A one-dimensional cluster A₂BC with contact forces

The real line holds two bosons A of mass 1, one particle B of mass 4 and one particle C of mass 4. H = Σpᵢ²/2mᵢ + Σgᵢⱼδ(xᵢ − xⱼ) over six pairs (ħ = 1), where g(AA) = 2, g(AB) = −1, g(AC) = −2 and g(BC) = −3. Is A₂BC stable, and where is the bottom E of its spectrum?

Decimal bounds, including those on the margin of stability, are rounded outwards (lower ones down, upper ones up). Percentages come from the printed bounds.

A pair of reduced mass μ has the cusp exp(−κ|x|), with κ = −μg: κ(AA) = −2 × 1/2 = −1, κ(AB) = 1 × 4/5 = 4/5, κ(AC) = 2 × 4/5 = 8/5 and κ(BC) = 3 × 2 = 6. So AB is bound at −½ × 4/5 × 1 = −2/5, AC is bound at −½ × 8/5 × 2 = −8/5 and BC is bound at −½ × 6 × 3 = −9.

Hall–Post: the internal kinetic energy is the sum of the pairs' relative ones with weights (mᵢ + mⱼ)/10, and each weight divides that pair's energy. Dropping the AA repulsion leaves E ≥ −2 × (2/5)/(1/2) − 2 × (8/5)/(1/2) − 9/(4/5) = −77/4 = −19.2500.

Barta: E is at least the least Hψ/ψ of any positive ψ. The product ψ of the six cusps cancels every δ, and decays in each gap at the rate a = Σκ of the pairs spanning it. With vᵢ = −∂ᵢ ln ψ/mᵢ, the six orderings up to reflection have
ordering | a | v | Hψ/ψ = −Σ½mv² | probability
AABC | 7/5, 24/5, 46/5 | −7/5, −17/5, −11/10, 23/10 | −49/50 − 289/50 − 121/50 − 529/50 = −494/25 | 0.1246
AACB | 7/5, 24/5, 38/5 | −7/5, −17/5, −7/10, 19/10 | −49/50 − 289/50 − 49/50 − 361/50 = −374/25 | 0.1508
ABAC | 7/5, 37/5, 46/5 | −7/5, −3/2, −9/5, 23/10 | −49/50 − 9/2 − 81/50 − 529/50 = −442/25 | 0.0808
ABCA | 7/5, 37/5, 7/5 | −7/5, −3/2, 3/2, 7/5 | −49/50 − 9/2 − 9/2 − 49/50 = −274/25 | 0.5311
ACAB | 7/5, 37/5, 38/5 | −7/5, −3/2, −1/5, 19/10 | −49/50 − 9/2 − 1/50 − 361/50 = −318/25 | 0.0978
BAAC | 38/5, 37/5, 46/5 | −19/10, 1/5, −9/5, 23/10 | −361/50 − 1/50 − 81/50 − 529/50 = −486/25 | 0.0149
The least value, in AABC, proves E ≥ −494/25 = −19.7600. The probabilities go as 1/Πa, and averaging with their unrounded values gives E ≤ −88878/6583 ≤ −13.5011.

The v need not be a gradient. Squaring ∂ᵢ + mᵢvᵢ proves E ≥ −max Σ½mv² whenever the separation speeds of two neighbours, before and after their exchange, add up to at least −2g: −4 for AA, 2 for AB, 4 for AC and 6 for BC. The optimum rounds to this, with v reversed and negated in mirror images.
ordering | v | Σ½mv²
AABC | −0.73, −2.73, −1.1, 1.96 | 14.0961
AACB | −0.9, −2.9, −0.99, 1.95 | 14.1752
ABAC | −1.52, −1.41, −1.04, 2.06 | 14.1594
ABCA | −2.15, −1.53, 1.47, 2.37 | 14.1233
ACAB | −1.91, −1.56, 0.53, 1.91 | 14.1279
BAAC | −1.59, 0.3, −1.7, 1.95 | 14.1512
In ABCA, for instance, AB has 0.62 + 1.38 = 2 with BACA, BC has 3 + 3 = 6 with ACBA and CA has 0.9 + 3.1 = 4 with ABAC. Hence E ≥ −14.1752.

For an upper bound, let the rate in a gap depend freely on the two groups that it separates: a = 1.8 for A–ABC, 7.7 for B–A₂C, 8.7 for C–A₂B, 4.5 for A₂–BC and 7.8 for AB–AC.
ordering | probability, rounded to sum to 1 | v | Σ½mv² | contacts Σga
AABC | 0.1592 | −1.8, −2.7, −1.05, 2.175 | 16.93 | 3.6 − 4.5 − 26.1 = −27
AACB | 0.1798 | −1.8, −2.7, −0.8, 1.925 | 13.96 | 3.6 − 9 − 23.1 = −28.5
ABAC | 0.0918 | −1.8, −1.5, −0.9, 2.175 | 15.99 | −1.8 − 7.8 − 17.4 = −27
ABCA | 0.4439 | −1.8, −1.5, 1.5, 1.8 | 12.24 | −1.8 − 23.4 − 3.6 = −28.8
ACAB | 0.1038 | −1.8, −1.5, 0.1, 1.925 | 13.54 | −3.6 − 15.6 − 7.7 = −26.9
BAAC | 0.0215 | −1.925, −0.1, −0.9, 2.175 | 17.28 | −7.7 + 15.6 − 17.4 = −9.5
The unrounded entries give E ≤ −13.8004, and sums of 3, 8 and 24 such functions, with identical particles told apart and then symmetrized, give −13.8295, −13.9036 and −13.9167 (1.1 s).

Against E ≤ −13.9167, relative gaps are 38% for Hall–Post, 42% for Barta and 1.6% for the unrounded v, whose bound is −14.1334 (10 ms). Dropping the AA repulsion lowers that to −15.836. Uncertified, the optimum's multipliers (and the trial state) give probability 0.352 (0.411) to ABCA, 0.213 (0.190) to AACB and 0.210 (0.178) to AABC, the trial state's three likeliest orderings, while ⟨δ⟩ is 0.49 (0.69) for AA, 1.64 (1.67) for AB, 1.83 (1.81) for AC and 6.21 (6.20) for BC.

The same bound on the fragments gives thresholds of at least −12.4006 for A + ABC, −9 for A₂ + BC, at least −2.4016 for B + A₂C, −2 for AB + AC and at least −0.6004 for C + A₂B. So A₂BC is stable, by at least 1.5161, or about 11% of |E|.